Temple and Schur bounds for Fe₄ as a sulfide-bridged cubane

All 4 sites are Fe²⁺ (s = 2). H = Σ J Sᵢ·Sⱼ over 6 bonds (model values, cm⁻¹):
J = 100 on 1–4, 2–3
J = 60 on 3–4
J = 50 on 1–2, 1–3, 2–4
Bound E(S), the lowest energy of total spin S, and find the ground state's spin.

Bounds are rounded outwards (lower ones down, upper ones up), and the terms of Schur's sum are rounded up. Errors and differences come from the printed numbers.

With S(…) summing spins, H is H₀ = 100 S₁·S₄ + 100 S₂·S₃ + 50 S(1,4)·S(2,3) plus V = 10 S₃·S₄. If S(1,4) and S(2,3) have spins a and b, H₀ has Kambe's levels ε = 25 a(a+1) + 25 b(b+1) + 25 S(S+1) − 1200. Also 10 S₃·S₄ ≥ −10×2×(2 + 1) = −60.

By Weyl, a sector's nth level is at least its nth ε − 60; ρ is this bound for n = 2. Its first Kambe state has ⟨H⟩ = η ≥ E, where each bond of V adds J × projection factors × the dot product of the groups it joins. V's squared elements w to other states follow from 6j symbols, and only nonzero ones are listed. Temple gives E ≥ η − Σw/(ρ − η) if η < ρ. The Schur complement gives E ≥ L if L < ρ and Σ w/(ε − 60 − L) ≤ η − L.

S = 0, 5 multiplets: (a, b) = (0, 0) at ε = −1200, (1, 1) at −1100, (2, 2) at −900, (3, 3) at −600, …
  η = −1200 + 0 = −1200, and ρ = −1160.
  To (1, 1) at −1100: w = 10²×12 = 1200
  Temple: E ≥ −1200 − 1200/40 ≥ −1230.0.
  Schur: L = −1220.1 works, as 1200/60.1 ≤ 19.967 ≤ 20.1.

S = 1, 12 multiplets: (a, b) = (0, 1) at ε = −1100, (1, 0) at −1100, (1, 1) at −1050, (1, 2) at −950, …
  η = −1100 + 0 = −1100. The lowest ε is degenerate, so Weyl's E ≥ −1160 stands.

Diagonalization certifies −1211.5331 ≤ E(0) ≤ −1211.5330. Errors from that upper end, relative to η − E ≈ −1200 + 1211.533 = 11.533, with Schur and Ritz keeping the lowest Kambe states exactly:
  Weyl: ≥ −1260 (420%)
  Temple: ≥ −1230.0 (160%)
  1 state: ≥ −1220.1 (74%), ≤ −1200 (100%)
  2 states: ≥ −1211.577 (0.38%), ≤ −1211.28 (2.2%)
  3 states: ≥ −1211.5332 (<0.01%), ≤ −1211.5324 (<0.01%)
With the true second level, about −1097.36, in place of ρ, Temple's formula would give −1200 − 1200/102.64 ≈ −1211.69, an error of 1.4%.

For other spins Weyl gives E(2) ≥ −1010 from (1, 1), E(3) ≥ −760 from (1, 2), E(4) ≥ −460 from (2, 2), and no less for the rest. So S = 0 is lowest, by between −1160 + 1211.533 = 51.533 and −1100 + 1211.5331 = 111.5331 cm⁻¹.